Bound states of a network with five attractive vertices and four leads

The wires are AB, BC, EF, GJ, JK, JL of length 1; AC, BE, CD, EH, FG, FI, HI of length 2. Half-infinite leads start at A, C, D and H. A continuous ψ has the energy ∫ψ′² + Σαψ(vertex)², with α = −1 at B; α = −1/2 at D, E, H and I; α = 0 at J, K and L; α = 2 at A, C, F and G. Count the levels λ = −κ² below the continuum, and bound them.

Bounds on λ and κ are rounded outwards (lower ones down, upper ones up), and for the supersolution κ coth κℓ is rounded down and κ/sinh κℓ up. Percentages and factors come from the printed bounds, and are rounded up.

For given vertex values, named after the vertices, the least energy is approached with ψ linear on the wires and nearly constant on the leads:

7A²/2 + 3B²/2 + 4C² + 3E²/2 + 4F² + 7G²/2 + H²/2 + I²/2 + 3J² + K² + L² − 2AB − AC − 2BC − BE − CD − 2EF − EH − FG − FI − 2GJ − HI − 2JK − 2JL
= (K − J)² + (L − J)² + (J − G)² + (5/2)(G − F/5)² + (7/2)(A − 2B/7 − C/7)² + (17/14)(B − 16C/17 − 7E/17)² + (97/34)(C − 17D/97 − 16E/97)² − (17/194)(D + 16E/17)² + (22/17)(E − 17F/22 − 17H/44)² + (172/55)(F − 85H/688 − 55I/344)² + (713/2752)(H − 1546I/713)² − (569/713)I².

With two negative squares, there are exactly two negative levels.

Cutting every wire at its midpoint lowers all levels, and forcing ψ = 0 at a vertex's neighbours raises the lowest. Either way, each attractive vertex is left at the centre of a star, whose κ solves one equation.

vertex | cut star | pinned star
B | κ[2 tanh(κ/2) + tanh(κ)] = 1, κ ≤ 0.745 | unbound: Σ1/ℓ = 5/2 ≥ 1
D | κ[1 + tanh(κ)] = 1/2, κ ≤ 0.37 | unbound: Σ1/ℓ = 1/2 ≥ 1/2
E | κ[tanh(κ/2) + 2 tanh(κ)] = 1/2, κ ≤ 0.461 | unbound: Σ1/ℓ = 2 ≥ 1/2
H | κ[1 + 2 tanh(κ)] = 1/2, κ ≤ 0.312 | unbound: Σ1/ℓ = 1 ≥ 1/2
I | κ[2 tanh(κ)] = 1/2, κ ≤ 0.522 | unbound: Σ1/ℓ = 1 ≥ 1/2

So λ₁ ≥ −0.556. No pinned star binds, though the network does.

For given vertex values, the least energy plus κ²∫ψ² is a quadratic form. Its matrix Q has the diagonal α + κ×(leads) + Σκ coth κℓ and the off-diagonals −κ/sinh κℓ. At κ = 0.24, (κ coth κℓ, κ/sinh κℓ) is (1.019, 0.991) for ℓ = 1; (0.537, 0.482) for ℓ = 2. Rounded down and applied to (5, 15, 5, 9, 27, 13, 3, 46, 50, 3, 3, 3), Q gives

A: 3.796×5 − 0.991×15 − 0.482×5 = 1.705
B: 1.575×15 − 0.991×(5 + 5) − 0.482×27 = 0.701
C: 4.333×5 − 0.482×(5 + 9) − 0.991×15 = 0.052
D: 0.277×9 − 0.482×5 = 0.083
E: 1.593×27 − 0.482×(15 + 46) − 0.991×13 = 0.726
F: 4.093×13 − 0.991×27 − 0.482×(3 + 50) = 0.906
G: 3.556×3 − 0.482×13 − 0.991×3 = 1.429
H: 0.814×46 − 0.482×(27 + 50) = 0.33
I: 0.574×50 − 0.482×(13 + 46) = 0.262
J: 3.057×3 − 0.991×(3 + 3 + 3) = 0.252
K: 1.019×3 − 0.991×3 = 0.084
L: 1.019×3 − 0.991×3 = 0.084

Such a positive vector with no negative row (a supersolution) makes Q positive semidefinite, so λ₁ ≥ −0.0576. In general Q has one negative pivot for each level below −κ². Take the pivots from A to L.

At κ = 0.227 they are 3.78, 1.31, 3.29, 0.190, 1.34, 3.35, 3.48, 0.581, 0.0018, 2.15, 0.560, 0.185, and at 0.226 the negative one is I's −0.0010, so −0.05153 ≤ λ₁ ≤ −0.05107.
At κ = 0.079 they are 3.59, 1.23, 2.97, −0.00038, 16.8, 3.95, 3.44, 0.572, 0.0046, 2.64, 0.624, 0.394, and at 0.0789 the negative ones are D's −0.00050 and I's −0.00099, so −0.006241 ≤ λ₂ ≤ −0.006225.

Against those upper bounds, κ² of the deepest cut stars overstates the binding energies by at most a factor of 11 and a factor of 44, and the supersolution, with κ set just above the numerical ground state's, overstates the first by at most 13%.